Freezing one spin at a time: a lower bound for a C₁₂H₁₀ dication with one square and one octagon in the Hubbard model

The neutral parent is C₁₂H₁₀, with the SMILES [CH2]C1=CC([CH2])=C2C=CC2=CC=C1. Its 12 carbons, numbered in that order, have one π orbital each, and the 13 bonds are 1–2–3–4–5, 6–7–…–12, 2–12, 4–6 and 6–9. The Hamiltonian is H = −t Σ hᵢⱼ + U Σ nᵢ↑nᵢ↓, where hᵢⱼ = Σσ (c†ᵢσ cⱼσ + h.c.) hops along a bond. Here t = 1 and U = 4, so energies are in units of t.

We bound E₀, the lowest energy of this finite lattice model with 10 π electrons, from below using only 12×12 matrices.

Bounds are rounded outwards (lower ones down, upper ones up), unless marked “about”. Gaps and percentages come from the printed numbers.

The Hückel levels are ±2.390, ±1.892, ±1.598, ±1, ±0.391 and 0 (twice), so 10 free electrons close a shell below a gap of 0.391. Minimizing the one-body part and the interaction separately gives about −14.54. From above, the best determinant found, which breaks spin symmetry with |n↑ − n↓| up to 0.85, gives −7.522 and a Lanczos vector of spin 0 over 627,264 determinants gives E₀ ≤ −8.960, a correlation energy of 1.438.

Every multiplet has a state with five electrons of each spin. Write H = H↑ + H↓, where H↑ has the up spins' one-body terms and half of the interaction. The down electrons don't move in H↑ (a Falicov–Kimball model), so its minimum is found by freezing them on five atoms, raising those by 2, and filling the lowest five levels. H↓ has the same minimum. There are 792 patterns, and all were bounded in interval arithmetic in 0.06 s. These are the lowest eight and the highest two. A bond is cut if just one of its ends holds a frozen electron.

frozen on | equivalent patterns | bonds cut | moving electrons there | energy ≥
{1, 3, 5, 6, 8} | 1 | 9 | 0.64 | −5.2495
{1, 3, 5, 8, 12} | 1 | 8 | 0.58 | −5.2475
{1, 3, 5, 6, 12} | 1 | 9 | 0.62 | −5.2129
{1, 3, 5, 8, 10} | 1 | 8 | 0.58 | −5.2027
{1, 5, 6, 8, 12} | 1 | 9 | 0.61 | −5.1971
{1, 3, 5, 6, 10} | 1 | 9 | 0.62 | −5.1668
{1, 5, 6, 8, 10} | 1 | 9 | 0.62 | −5.1646
{1, 5, 8, 10, 12} | 1 | 8 | 0.58 | −5.1408
{2, 4, 10, 11, 12} | 1 | 6 | not unique | −4.0644
{2, 4, 9, 10, 11} | 1 | 9 | not unique | −4.0610

With {1, 3, 5, 6, 8} frozen, the filled levels are −1.921, −1.468, −1.172, −0.520 and −0.169, and the next is 0.666. Before rounding, the filled levels add up to the table's first energy, so E₀ ≥ 2×(−5.2495) = −10.4990. That closes 72% of the distance from −14.54 to the upper bound and leaves 107% of the correlation energy.

Nothing yet makes the frozen and the moving electrons share one density, as the two spins do at Sᶻ = 0 in any multiplet. Adding Σ wᵢ(nᵢ↑ − nᵢ↓) to H↑ and subtracting it from H↓ leaves H unchanged, and keeps the halves mirror images. A moving electron now pays wᵢ and a frozen one −wᵢ. The table gives densities per spin and atom for the pattern above, each rounded on its own, and tuned values of w, with w₁ = 0.

atom | frozen | moving | trial state | w
1 | 1 | 0.08 | 0.42 | 0
2 | 0 | 0.69 | 0.42 | 0.21
3 | 1 | 0.14 | 0.36 | 0.08
4 | 0 | 0.77 | 0.42 | 0.24
5 | 1 | 0.09 | 0.44 | 0
6 | 1 | 0.17 | 0.41 | 0.1
7 | 0 | 0.76 | 0.45 | 0.08
8 | 1 | 0.14 | 0.46 | 0.06
9 | 0 | 0.62 | 0.40 | 0.13
10 | 0 | 0.47 | 0.40 | 0.14
11 | 0 | 0.60 | 0.42 | 0.15
12 | 0 | 0.45 | 0.41 | 0.11

lowest patterns now | bonds cut | filled levels' sum ≥ | Σw over the pattern | energy ≥
{1, 4, 6, 8, 11} | 9 | −4.2967 | 0.55 | −4.8467
{1, 2, 4, 8, 11} | 9 | −4.1853 | 0.66 | −4.8453
{5, 7, 9, 10, 12} | 8 | −4.3841 | 0.46 | −4.8441
{1, 2, 4, 6, 8} | 8 | −4.2341 | 0.61 | −4.8441
{2, 3, 5, 6, 11} | 9 | −4.3030 | 0.54 | −4.8430
{3, 4, 7, 8, 11} | 7 | −4.2320 | 0.61 | −4.8420

So E₀ ≥ 2×(−4.8467) = −9.6934, and the gap shrinks by 52%, to 51% of the correlation energy. For other U and electron numbers N the same steps give:

U | N | a lowest pattern at w = 0 | bonds cut | E₀ ≥ | with tuned w | E₀ ≤ (determinant)
−4 | 10 | {2, 4, 7, 9, 11} | 13 | −28.209 | −27.658 | −25.867
0.5 | 10 | {1, 3, 5, 6, 8} | 9 | −13.829 | −13.534 | −13.447
2 | 10 | {1, 3, 5, 6, 8} | 9 | −12.087 | −11.382 | −10.364
8 | 10 | {1, 3, 5, 8, 12} | 8 | −8.924 | −8.132 | −5.197
16 | 10 | {1, 5, 10, 11, 12} | 4 | −7.925 | −7.344 | −4.502
4 | 8 | {1, 3, 5, 7} | 6 | −11.427 | −10.575 | −8.650
4 | 12 | {1, 2, 4, 7, 9, 11} | 12 | −7.767 | −7.767 | −5.867